Ground-state bootstrap of a soft mode with two components

On the whole of ℝ², with ħ = 1, H = ½(p_x² + p_y²) + V and
  V = (x² + y²) − (x² + y²)² − x²y² + 0.25(x² + y²)³.
Bound the ground energy E₀ on both sides.

Bounds, including derived ones, are rounded outwards (lower ones down, upper ones up). Widths, growth factors and percentages come from the printed numbers, and keep two significant digits.

Expanded, V = 0.25x⁶ + 0.75x⁴y² + 0.75x²y⁴ + 0.25y⁶ − x⁴ − 3x²y² − y⁴ + x² + y². The ground state is invariant under y → −y, x → −x and (x, y) → (y, x). The partial derivatives of V are
  V_x = 1.5x⁵ + 3x³y² + 1.5xy⁴ − 4x³ − 6xy² + 2x
  V_y = 1.5x⁴y + 3x²y³ + 1.5y⁵ − 6x²y − 4y³ + 2y
Stationarity, ⟨[H, O]⟩ = 0, gives
  O = xp_x: ⟨p_x²⟩ = 1.5⟨x⁶⟩ + 3⟨x⁴y²⟩ + 1.5⟨x²y⁴⟩ − 4⟨x⁴⟩ − 6⟨x²y²⟩ + 2⟨x²⟩
So E₀ = ⟨ε⟩, with ε = x⁶ + 3x⁴y² + 3x²y⁴ + y⁶ − 3x⁴ − 9x²y² − 3y⁴ + 2x² + 2y².

Every state has ⟨O†O⟩ ≥ 0, and the ground state also has ⟨O†[H, O]⟩ ≥ 0, as O cannot lower its energy. For O = ∂_x + W, with a polynomial W, these are ⟨P⟩ ≥ 0 and ⟨N⟩ ≥ 0, where
  P = xV_x + W² − W_x, N = ½V_xx − 2WV_x + 0.5|∇W|², and likewise in the other variables.

From below:
  O = ∂_x − 0.1x + 0.4x³ − 0.1xy²: P₁ = 1.66x⁶ + 2.92x⁴y² + 1.51x²y⁴ − 4.08x⁴ − 5.98x²y² + 0.81x² + 0.1y² + 0.1
  O = ∂_y − 0.1y − 0.1x²y + 0.4y³: P₂ = 1.51x⁴y² + 2.92x²y⁴ + 1.66y⁶ − 5.98x²y² − 4.08y⁴ + 0.1x² + 0.81y² + 0.1
  ε − 0.5P₁ − 0.5P₂ = 0.17x⁶ + 0.785x⁴y² + 0.785x²y⁴ + 0.17y⁶ − 0.96x⁴ − 3.02x²y² − 0.96y⁴ + 1.545x² + 1.545y² − 0.1
This equals −0.26 + Σ vᵀGv, where the positive pivots of G's Gaussian elimination show that it is a sum of squares:
  v = (y², 1), G = [0.082, −0.1075; −0.1075, 0.16], pivots ≈ 0.082, 0.019
  v = (xy², x³, x), G = [0.333, 0.195, −0.694; 0.195, 0.17, −0.48; −0.694, −0.48, 1.545], pivots ≈ 0.33, 0.056, 0.0016
  v = (y³, x²y, y), G = [0.17, 0.226, −0.521; 0.226, 0.395, −0.816; −0.521, −0.816, 1.76], pivots ≈ 0.17, 0.095, 0.0023
Hence E₀ ≥ −0.26.

From above:
  O = ∂_x + 2.8x: N₃ = −8.4x⁶ − 16.8x⁴y² − 8.4x²y⁴ + 26.15x⁴ + 38.1x²y² + 0.75y⁴ − 17.2x² − 3y² + 4.92
  O = ∂_y + 2.8y: N₄ = −8.4x⁴y² − 16.8x²y⁴ − 8.4y⁶ + 0.75x⁴ + 38.1x²y² + 26.15y⁴ − 3x² − 17.2y² + 4.92
  −ε − 0.13N₃ − 0.13N₄ = 0.092x⁶ + 0.276x⁴y² + 0.276x²y⁴ + 0.092y⁶ − 0.497x⁴ − 0.906x²y² − 0.497y⁴ + 0.626x² + 0.626y² − 1.2792
This equals −1.44 + Σ vᵀGv:
  v = (y², x², 1), G = [0.019, 0.017, −0.049; 0.017, 0.019, −0.049; −0.049, −0.049, 0.1608], pivots ≈ 0.019, 0.0038, 0.027
  v = (xy², x³, x), G = [0.1092, 0.0835, −0.235; 0.0835, 0.092, −0.258; −0.235, −0.258, 0.724], pivots ≈ 0.11, 0.028, 4.6×10⁻⁴
  v = (y³, x²y, y), G = [0.092, 0.0834, −0.258; 0.0834, 0.109, −0.235; −0.258, −0.235, 0.724], pivots ≈ 0.092, 0.033, 4.4×10⁻⁴
Hence E₀ ≤ 1.44.

Give weight 1 to x and y and weight 3 to each momentum. Both conditions, for all O up to a total weight, and stationarity, for products of two such O, form a semidefinite program in the moments. Its least and greatest ⟨H⟩ bound E₀, and its duals are checked exactly. The width between the bounds is relative to the zero-point energy, E₀ − min V ≈ 2.00.

constraints | free moments | lower | upper | width | seconds
⟨V⟩ with position moments only | 5 | −1.5162 | none | — | 0.03
weight 3, without ⟨O†[H, O]⟩ ≥ 0 | 5 | −0.07 | none | — | 0.03
weight 3 (12 operators) | 7 | −0.07 | 1.33 | 0.70 | 0.07
weight 4 (21 operators) | 12 | 0.07 | 0.88 | 0.41 | 0.1
weight 5 (33 operators) | 18 | 0.451 | 0.74 | 0.14 | 0.2
weight 6 (51 operators) | 24 | 0.4742 | 0.60 | 0.063 | 0.3
weight 7 (75 operators) | 33 | 0.481590 | 0.48251 | 4.6×10⁻⁴ | 0.6
weight 8 (105 operators) | 42 | 0.4816671 | 0.481701 | 1.7×10⁻⁵ | 1
weight 9 (145 operators) | 53 | 0.48167189 | 0.48167214 | 1.3×10⁻⁷ | 3

Trial states give E₀ ≤ 0.512 (Hartree product) and E₀ ≤ 0.48167213 (60 oscillator states a variable). The bootstrap's upper bound passes the first at weight 7.

With constraints left out at weight 7, each bound's distance from the opposite end of the best interval, [0.48167189, 0.48167213], grows by the factor in brackets:

restriction | lower | upper
momenta appear in no product | 0.37 (×1400) | 1.16 (×810)
no product of two momenta | 0.48083 (×10) | 0.60 (×140)
no O above weight 3 mixes variables | 0.422 (×730) | 0.82 (×400)
⟨O†O⟩ only without momenta | 0.471 (×130) | 0.582 (×120)
⟨O†O⟩ only to weight 6 | 0.4783 (×41) | 0.4897 (×9.6)

The same constraints bound other means. The further columns are uncertified.

mean of | certified at weight 7 | a loose optimum at weight 3, without ⟨O†[H, O]⟩ ≥ 0 | Hartree product state
x² | [0.6888, 0.6902] | 0.7513 | 0.66
x²y² | [0.4450, 0.4467] | 0.81 | 0.43
x⁴ | [1.0375, 1.0401] | 1.306 | 0.95
p_x² | [0.5249, 0.5267] | 0.46 | 0.52

The loose optimum has ⟨x⁴⟩/⟨x²⟩² = 2.31, while the true ratio is in [2.177, 2.193]. The variance of x is at least 0.688, so the dipole sum rule makes its polarizability at least 4 × 0.688² ≥ 1.893. A Gaussian with variances 0.45 and 0.45 gives E₀ ≤ 0.727, above the best upper bound by 12% of the zero-point energy.